Lowest level of a polyomino of 15 squares with free, attractive and hard walls

· · · A B
C · · · D
E F · · G
H I J K L
M N O · ·

In the union of these 15 unit squares, a particle has the energy ∫|∇ψ|² + ∮αψ², so that ∂ψ/∂n + αψ = 0 on the boundary. Here α = ∞ (hard, ψ = 0) along the top of AB; α = −1.5 along the top of F and the bottom of A; and α = 0 (free, or Neumann) on every other wall. Bound the lowest eigenvalue λ, in the continuum, and decide its sign. How does λ respond to a change of one wall?

Bounds are rounded outwards (lower ones down, upper ones up). Gaps come from the printed numbers.

Along a straight run of squares, the energy per unit probability is at least the lowest level of an interval with the same length and end coefficients.

direction | runs | length | α at the ends | level ≥
along x | AB, EF | 2 | 0, 0 | 0
along x | C, D, G | 1 | 0, 0 | 0
along x | HIJKL | 5 | 0, 0 | 0
along x | MNO | 3 | 0, 0 | 0
along y | A | 1 | −1.5, ∞ | −1.659
along y | BDGL | 4 | 0, ∞ | 0.154
along y | CEHM | 4 | 0, 0 | 0
along y | FIN | 3 | −1.5, 0 | −2.252
along y | JO | 2 | 0, 0 | 0
along y | K | 1 | 0, 0 | 0

No square's two runs are cheaper than F's, so slicing gives λ ≥ −2.252.

From above, try a piecewise bilinear ψ with these corner values:

 ·  ·  ·  0  0  0
 5  4  ·  0  0  0
 4  8 20  ·  0  0
 3  4  3  1  0  0
 2  2  1  1  0  0
 1  1  1  1  ·  ·

Summed over A to O, ∫|∇ψ|² = (0 + 0 + 52 + 0 + 84 + 1012 + 0 + 16 + 30 + 16 + 6 + 0 + 6 + 4 + 0)/6 = 613/3 and ∫ψ² = (0 + 0 + 1012 + 0 + 852 + 3220 + 0 + 280 + 240 + 88 + 12 + 0 + 84 + 58 + 36)/36 = 2941/18. The integral of ψ² is 208 where α = −1.5. So λ ≤ −114/173 ≤ −0.6589.

Hersch's method gives each shared edge its own number p, and adds p∫ψ² over that edge to the energy on one side and −p∫ψ² on the other, which changes nothing in total. Each square then separates into intervals with these Robin coefficients at their ends (α at walls), and λ is at least the lowest square's level. The table gives each interval's two coefficients and its ground state, with rounded constants and coordinates measured within the square, and adds up the exact levels, each rounded down.

square | x ends: ground state | y ends: ground state | level ≥
A | (0, 0.5): cos(0.653x) | (−1.5, ∞): sinh(1.29(1−y)) | 0.426 − 1.659 = −1.233
B | (−0.5, 0): cosh(0.772(1−x)) | (−1.2, ∞): sinh(0.790(1−y)) | −0.596 − 0.625 = −1.221
C | (0, 0): 1 | (−0.9, 0): cosh(1.12(1−y)) | −1.247
D | (0, 0): 1 | (−1.1, 1.2): sinh(1.09(1−y) + 1.5) | −1.184
E | (0, −1.5): cosh(1.62x) | (0.9, 0.9): cos(1.25y − 0.62) | −2.631 + 1.559 = −1.072
F | (1.5, 0): cos(0.988(1−x)) | (1.5, −1.5): exp(1.5y) | 0.976 − 2.250 = −1.274
G | (0, 0): 1 | (−1.1, 1.1): exp(−1.1y) | −1.210
H | (0, −0.3): cosh(0.577x) | (1, −0.9): sinh(0.881y + 1.4) | −0.333 − 0.776 = −1.109
I | (0.3, 1.3): cos(1.12x − 0.26) | (0.9, −1.5): cosh(1.54y + 0.67) | 1.256 − 2.362 = −1.106
J | (−1.3, 1.1): cosh(1.32(1−x) + 1.2) | (0.7, 0): cos(0.751(1−y)) | −1.735 + 0.563 = −1.172
K | (−1.1, 1.2): sinh(1.09(1−x) + 1.5) | (0, 0): 1 | −1.184
L | (−1.2, 0): cosh(1.37(1−x)) | (0, 1.1): cos(0.890y) | −1.869 + 0.792 = −1.077
M | (0, 0.2): cos(0.433x) | (0, −1): cosh(1.20y) | 0.187 − 1.440 = −1.253
N | (−0.2, 0.3): sin(0.197(1−x) + 0.58) | (0, −0.9): cosh(1.12y) | 0.038 − 1.247 = −1.209
O | (−0.3, 0): cosh(0.577(1−x)) | (0, −0.7): cosh(0.948y) | −0.333 − 0.898 = −1.231

Hence λ ≥ −1.274, set by F. Subdividing tightens this. Each row below uses the optimal p on its grid for the lower bound, and Rayleigh–Ritz with piecewise biquadratic functions for the upper one. The best trial state's kinetic energy is 2.30. Graded parts grow as 1:3:5:… from both ends.

parts per side | numbers p | functions | lower | upper | gap/kinetic energy | time
1 | 17 | 82 | −1.237 | −1.017 | 9.6% | 6 ms
2 equal | 94 | 284 | −1.155 | −1.057 | 4.3% | 10 ms
4 graded | 428 | 1048 | −1.102 | −1.074 | 1.2% | 30 ms
8 graded | 1816 | 4016 | −1.0850 | −1.0778 | 0.31% | 0.1 s
16 graded | 7472 | 15712 | −1.0802 | −1.0783 | 0.083% | 0.5 s

The attraction pulls λ below zero, which the bilinear trial state is the first to prove.

With a single wall changed, the same two methods give these enclosures of λ, for seven of the 14 walls.

wall | α | lower | upper
top of AB | ∞ → 0 | −1.510 | −1.506
top of F | −1.5 → 0 | −0.3934 | −0.3902
bottom of A | −1.5 → 0 | −1.082 | −1.078
right of BDGL | 0 → ∞ | −1.082 | −1.078
left of CEHM | 0 → ∞ | −0.9252 | −0.9215
bottom of KL | 0 → ∞ | −1.079 | −1.075
top of JK | 0 → ∞ | −1.005 | −0.987